Delsarte–Yudin and Cohn–Woo three-point bounds for 36 particles on the sphere S¹⁵ with the long-range repulsion −√r

N = 36 classical particles lie on the unit sphere in ℝ¹⁶, and r is the chord between two. The energy E sums −√r over all 630 pairs, and E₀ is its minimum.

Bounds are rounded outwards (lower ones down, upper ones up). The percentages that pairs and triples leave or close come from the printed bounds.

With t = x·y = 1 − r²/2, a pair has f(t) = −(2 − 2t)^(1/4). The zonal polynomials of S¹⁵ are P₁ = t, P₂ = (16t² − 1)/15, P₃ = (6t³ − t)/5, P₄ = (120t⁴ − 36t² + 1)/85, … By the addition theorem, each structure factor S_k = 1 + (1/18) Σ_pairs P_k(t) is a sum of squares. For h = Σ c_k P_k,
E = 648 c₀ − 18 h(1) + Σ_pairs (f − h) + 18 Σ_(k≥1) c_k S_k,
so E₀ ≥ 648 c₀ − 18 h(1) if h ≤ f and c₁, c₂, … ≥ 0.

Where should h touch f? The uniform moments are ⟨t^j⟩ = 0, 1/16, 0, 1/96, … If S₁ to S_m vanished, a particle's 35 partners would have Σ t^j = 36⟨t^j⟩ − 1 = −1, 5/4, −1, −5/8, … up to j = m. Rule m, the Gauss or Radau quadrature for these sums, puts w partners at each root t of a polynomial. As f's derivatives are nonnegative, its Hermite interpolant there is an h ≤ f. Each has c_k ≥ 0, and proves E₀ ≥ 18 Σ w f. The last column is the rule's own 1 + Σ w P_(m+1)(t), which no real configuration can make negative. All entries are calculated from the unrounded t and w.
m | polynomial | t (w) | f(t) | lower bound | S_(m+1)
1 | 35t + 1 | −1/35 (35) | −1.198 | −754.50 | −1.3
2 | (t + 1)(136t − 1) | −1 (1.25), 0.007 (33.75) | −1.414, −1.187 | −752.924 | −0.30
3 | 76t² + 60t − 1 | −0.806 (1.91), 0.016 (33.09) | −1.379, −1.184 | −752.8063 | 2.0
At m = 4, the rule has a root outside (−1, 1). Rule 3 has S₅ = 0.60, S₆ = 1.2, S₇ = 0.84, S₈ = 1.1, S₉ = 0.98, and nothing negative up to k = 16, so by duality those degrees add nothing.

For an explicit h of degree 3, round the nodes to −0.8, −0.8, 0, 0 (doubled where h is tangent). Calculated unrounded and shown to 7 decimals, f's divided differences are
order 0: −1.3774493, −1.3774493, −1.1892071, −1.1892071
order 1: 0.1913124, 0.2353027, 0.2973018
order 2: 0.0549879, 0.0774988
order 3: 0.0281386
h = −1.3774493 + 0.1913124(t + 0.8) + 0.0549879(t + 0.8)² + 0.0281386(t + 0.8)²t
= −1.1892071 + 0.2973018t + 0.1000097t² + 0.0281386t³
= −1.1829565 + 0.3019915 P₁ + 0.0937591 P₂ + 0.0234488 P₃.
Here f − h = (t + 0.8)²t² f⁽⁴⁾(ξ)/24 ≥ 0, h(1) = −0.7637571 and E₀ ≥ −752.809.

Could real particles follow rule 3? Call its shells A, B. The polynomials ℓ_a = Σ ℓ_ak P_k that are 1 on shell a and 0 on the others are 0.0199 − 1.2164 P₁, 0.9801 + 1.2164 P₁. Sums of their products would be uniform averages, so a pair in shell c, at t, would carry 36 Σ ℓ_ak ℓ_bk P_k(t)/n_k − ℓ_a(1)δ_bc − ℓ_b(1)δ_ac triangles with the other sides a and b, where n_k = 1, 16 counts harmonics. The table uses the unrounded t and ℓ.
ab on c | Gram determinant | count
AA on A | −1.994 | −0.275
AB on A | −0.278 | 1.187
BB on A | 0.35 | 31.902
AA on B | −0.278 | 0.069
AB on B | 0.35 | 1.843
BB on B | 0.999 | 30.246
The count is negative for AA on A. The count is positive, although a negative determinant forbids the triangle, for AB on A and AA on B. About one particle, each of its B partners would see others at azimuthal cosines −0.806 (×1.843), 0.016 (×30.246), so (from the unrounded values) their structure factors on S¹⁴ would start 0, 0, 0.04, 2, 0.63, 1.13.

For three distinct particles x, y, z let u = x·y, v = x·z, p = y·z − uv and q = (1 − u²)(1 − v²). The zonal polynomials of the azimuths about x become Q₀ = 1, Q₁ = p, Q₂ = (15p² − q)/14, Q₃ = (17p³ − 3pq)/14, Q₄ = (323p⁴ − 102p²q + 3q²)/224, Q₅ = (399p⁵ − 190p³q + 15pq²)/224, … Averaged over triples, M_k[i, j] = 34⟨u^i v^j Q_k⟩ + ⟨u^(i+j) (1 − u²)^k⟩ is positive semidefinite, by the same addition theorem, and the Gram determinant requires q ≥ p². A semidefinite program adds this up to total degree D, and interval arithmetic verifies its bound.
D | moments | nearest shells t (w) with w > 0.06, uncertified | lower bound | seconds
6 | 22 | −1 (0.4), −0.73 (1.6), 0.02 (32.9), 0.35 (0.1) | −752.7911 | 0.4
8 | 40 | −1 (0.3), −0.85 (1.2), −0.15 (4.4), 0.03 (29.1), 0.41 (0.1) | −752.7591 | 0.5
10 | 66 | −1 (0.7), −0.8 (0.6), −0.27 (0.6), −0.02 (28), 0.15 (5.1) | −752.75274 | 1.5
12 | 101 | …, −0.97 (0.2), −0.78 (0.6), −0.07 (12.1), 0.04 (20.8), 0.28 (0.8) | −752.75001 | 1.3
14 | 146 | −1 (0.5), −0.81 (1), −2×10⁻⁵ (32.5), 0.31 (1) | −752.74965 | 13
16 | 203 | −1 (0.5), −0.81 (1), 0 (32.5), 0.31 (1) | no gain | 21

The best of 1000 numerical descents has, numerically, the same distances around every particle. Its pairs lie at t = −1 (×18), −0.125 (×90), −0.063 (×216), 0.063 (×216), 0.125 (×90), where f = −1.414, −1.225, −1.207, −1.170, −1.150 (at the unrounded t). Its verified energy gives −752.74965 ≤ E₀ ≤ −752.74663. Random positions average −744.460, so the correlation energy (the amount that the upper bound saves) is 8.287. Pairs alone leave 0.72% of the correlation energy. Triples close 25.5% of that at D = 6, 79.1% at D = 8, 89.8% at D = 10, 94.3% at D = 12, 94.9% at D = 14 and 94.9% at D = 16, leaving 0.036%.

At D = 8 the gain over pairs (uncertified) falls to 60% without M₀, 26% without M₁ and 51% without M₂. It stays above 95% without any one of q ≥ p², M₃ and M₄. At D = 14, S₁ to S₅ are 0, 0.0031, 0, 2.2, 0.27 in the relaxed optimum (where 0 means under 10⁻⁴) and 0, 5.5×10⁻⁶, 0, 2.3, 0 in the trial. On the trial, the certificate's slack comes from penalized triangles (84%) and smaller terms (16%). No pair's slack can exceed the gap, so interval bounds on it show that a ground state has every r ≥ 0.84.